Delsarte–Yudin bounds for 34 axes on ℝP³ with the flat-topped repulsion exp(−(r/0.8)⁸)

N = 34 undirected axes in ℝ⁴ act as classical particles. Two at an angle θ have the distance r = sin θ. (As unit quaternions they are orientations of a rigid body, and θ is half the rotation angle.) The energy E sums exp(−(r/0.8)⁸) over all 561 pairs, and E₀ is its minimum. Particles may coincide.

Bounds are rounded outwards (lower ones down, upper ones up). Gaps and the slack on the trial come from the printed bounds.

Write exp(−(r/0.8)⁸) as f(t), with t = cos²θ. The zonal polynomials of ℝP³ are P₁ = (4t − 1)/3, P₂ = (16t² − 12t + 1)/5, P₃ = (64t³ − 80t² + 24t − 1)/7, P₄ = (256t⁴ − 448t³ + 240t² − 40t + 1)/9, P₅ = (1024t⁵ − 2304t⁴ + 1792t³ − 560t² + 60t − 1)/11, … By the addition theorem, each structure factor S_k = 1 + (1/17) Σ_pairs P_k(t) is a sum of squares. For h = Σ c_k P_k,
E = 578 c₀ − 17 h(1) + Σ_pairs (f − h) + 17 Σ_(k≥1) c_k S_k,
so E₀ ≥ 578 c₀ − 17 h(1) if h ≤ f and c₁, c₂, … ≥ 0. Numerically f = 0.260 + 1.01 P₁ + 0.0670 P₂ − 0.512 P₃ + 0.0783 P₄ + 0.175 P₅ − 0.0629 P₆ + … The negative P₃ term rules out h = f.

Linear programs find h, and interval arithmetic proves h ≤ f. The dual optimum (uncertified) gives a particle w partners at each contact point t, and its first negative S_k shows the least degree worth trying next.
degree | t (w) with w ≥ 0.01 | f(t) | lower bound | next S_k ≤ −0.002 (k ≤ 20) | seconds
1 | 0.209 (32.2), 1 (0.77) | 0.097, 1 | 66.10 | S₂ = −3.4 | 0.04
2 | 0.167 (30.6), 1 (2.4) | 0.057, 1 | 70.16 | – | 0.05

The best of 300 descents puts the particles on 10 sites, to within r = 0.02: 4 sites holding 4 and 6 sites holding 3. Pairs of sites lie at t = 0.016 (×3), 1/9 (×6), 0.188 (×24), 0.191 (×12). Its S_k start 0.021, 0.34, 7.6, 1.1, 3.4, 5.1. Its verified energy gives 70.16 ≤ E₀ ≤ 74.32. Random positions average 146.05, so the correlation energy (the amount that the upper bound saves) is 71.73. Relative to the correlation energy, the gap is 11% at degree 1 and 5.8% at 2.

A short certificate is exactly
h = 0.15079 + 0.7166 P₁ + 0.1326 P₂,
with h ≤ f proved on 12 subintervals. It has h(1) = 0.99999 against f(1) = 1, so E₀ ≥ 70.15. Its slack on the trial is 4.17. From unrounded values, the S_k supply 24.8% of that, including S₁ (6.2%) and S₂ (18.6%). The table shares out the rest, assigning the trial's pairs to the nearest local minimum of f − h.
t | P₁, P₂ | f | h | pairs | share of slack
0.167 | −0.111, −0.112 | 0.05671 | 0.05669 | 519 | 75.2%
1 | 1, 1 | 1.00000 | 0.99999 | 42 | under 0.1%

The same h gives E₀ ≥ 0.075395N² − 0.499995N for every N.
N | lower | trial's sites × occupancy | upper
32 | 61.20 | 2×4 + 8×3 | 64.95
33 | 65.60 | 4×4 + 5×3 + 1×2 | 70.33
34 | 70.15 | 4×4 + 6×3 | 74.32
35 | 74.85 | 5×4 + 5×3 | 79.37
36 | 79.71 | 6×4 + 4×3 | 84.42

Must particles come close? If all pairs have r ≥ r₀, h ≤ f is only needed there, and degree 20 gives E ≥ 70.31 for r₀ = 0.05, E ≥ 71.20 for r₀ = 0.1 and E ≥ 77.18 for r₀ = 0.2. The last exceeds the upper bound, so every ground state has a pair with r < 0.2.